Does a sum of classical squares stay positive?

(a) On the line, with [x, p] = i, let H be the Weyl-ordered operator with the symbol h = (x²/2 + p² − 1)² + 4p². Prove or refute the claim H ≥ 0, and enclose E₀, the infimum of ⟨H⟩.
(b) As in (a), with h = (x² + p² − 1)² + 4p².
(c) As in (a), with h = (2x² + p² − 1)² + 4p².

Bounds are rounded outwards (lower ones down, upper ones up). Gaps and percentages come from the rounded numbers as printed.

(a) Expanded, h = x⁴/4 + x²p² + p⁴ − x² + 2p² + 1. Weyl ordering turns x²p² into px²p − 1/2. So H = p⁴ + px²p + 2p² + (1/4)x⁴ − x² + 1/2.

H is real, so take ψ real. Products are reduced by parts: ∫fψψ′ = −½∫f′ψ², ∫fψ′ψ″ = −½∫f′ψ′² and ∫fψψ″ = ∫(½f″ψ² − fψ′²).

The squares
  ‖ψ″ − (1/2)x²ψ + (31/25)ψ‖² = ⟨p⁴ + px²p − (62/25)p² + (1/4)x⁴ − (31/25)x² + 336/625⟩
  (112/25)‖ψ′ + (51/224)xψ‖² = ⟨(112/25)p² + (2601/11200)x² − 51/50⟩
  (87/11200)‖xψ‖² = ⟨(87/11200)x²⟩
add up to ⟨H − 614/625⟩, so E₀ ≥ 614/625 > 0.982.

Mixing xψ′ into the squares does better:
  ‖ψ″ + (1/2)x²ψ + (7/5)xψ′ + (7/20)ψ‖² = ⟨p⁴ + (24/25)px²p − (21/10)p² + (1/4)x⁴ − (7/4)x² + 253/400⟩
  (1/25)‖xψ′ + (1/4)ψ‖² = ⟨(1/25)px²p − 3/400⟩
  (41/10)‖ψ′ + (35/82)xψ‖² = ⟨(41/10)p² + (245/328)x² − 7/4⟩
  (1/328)‖xψ‖² = ⟨(1/328)x²⟩
These add up to ⟨H − 13/8⟩, so E₀ ≥ 13/8 = 1.625.

The state e^(−7x²/32) has ⟨p⁴⟩ = 147/1024, ⟨px²p⟩ = 3/4, ⟨p²⟩ = 7/32, ⟨x⁴⟩ = 192/49 and ⟨x²⟩ = 8/7, so E₀ ≤ 147/1024 + 3/4 + 7/16 + 48/49 − 8/7 + 1/2 = 83683/50176 < 1.668.

So 1.625 ≤ E₀ ≤ 1.668, a gap of 2.6% of |E₀|. Numerically (uncertified) E₀ ≈ 1.6591. On the same scale the lower bounds 0.982 and 1.625 miss it by 41% and 2.1%, and the upper by 0.54%. The claim holds here. It can fail: the symbol x²p² gives px²p − 1/2, whose infimum is −1/4.

(b) Expanded, h = x⁴ + 2x²p² + p⁴ − 2x² + 2p² + 1. So H = p⁴ + 2px²p + 2p² + x⁴ − 2x².

The squares
  ‖ψ″ − x²ψ + (17/12)ψ‖² = ⟨p⁴ + 2px²p − (17/6)p² + x⁴ − (17/6)x² + 1/144⟩
  (29/6)‖ψ′ + (12/29)xψ‖² = ⟨(29/6)p² + (24/29)x² − 2⟩
  (1/174)‖xψ‖² = ⟨(1/174)x²⟩
add up to ⟨H − 287/144⟩, so E₀ ≥ 287/144 > 1.993.

Mixing xψ′ into the squares does better:
  ‖ψ″ + x²ψ + 2xψ′ + (3/5)ψ‖² = ⟨p⁴ + 2px²p − (16/5)p² + x⁴ − (24/5)x² + 29/25⟩
  (26/5)‖ψ′ + (19/26)xψ‖² = ⟨(26/5)p² + (361/130)x² − 19/5⟩
  (3/130)‖xψ‖² = ⟨(3/130)x²⟩
These add up to ⟨H − 66/25⟩, so E₀ ≥ 66/25 = 2.64.

The state e^(−3x²/8) has ⟨p⁴⟩ = 27/64, ⟨px²p⟩ = 3/4, ⟨p²⟩ = 3/8, ⟨x⁴⟩ = 4/3 and ⟨x²⟩ = 2/3, so E₀ ≤ 27/64 + 3/2 + 3/4 + 4/3 − 4/3 = 171/64 < 2.672.

So 2.640 ≤ E₀ ≤ 2.672, a gap of 1.2% of |E₀|. Numerically (uncertified) E₀ ≈ 2.6629. On the same scale the lower bounds 1.993 and 2.640 miss it by 25% and 0.86%, and the upper by 0.34%. The claim holds here.

(c) Expanded, h = 4x⁴ + 4x²p² + p⁴ − 4x² + 2p² + 1. So H = p⁴ + 4px²p + 2p² + 4x⁴ − 4x² − 1.

The squares
  ‖ψ″ − 2x²ψ + (9/5)ψ‖² = ⟨p⁴ + 4px²p − (18/5)p² + 4x⁴ − (36/5)x² − 19/25⟩
  (28/5)‖ψ′ + (3/4)xψ‖² = ⟨(28/5)p² + (63/20)x² − 21/5⟩
  (1/20)‖xψ‖² = ⟨(1/20)x²⟩
add up to ⟨H − 99/25⟩, so E₀ ≥ 99/25 = 3.96.

The state e^(−7x²/12) has ⟨p⁴⟩ = 49/48, ⟨px²p⟩ = 3/4, ⟨p²⟩ = 7/12, ⟨x⁴⟩ = 27/49 and ⟨x²⟩ = 3/7, so E₀ ≤ 49/48 + 3 + 7/6 + 108/49 − 12/7 − 1 = 3667/784 < 4.678.

So 3.960 ≤ E₀ ≤ 4.678, a gap of 15% of |E₀|. Numerically (uncertified) E₀ ≈ 4.6648. On the same scale the lower bound misses it by 15%, and the upper by 0.28%. The claim holds here.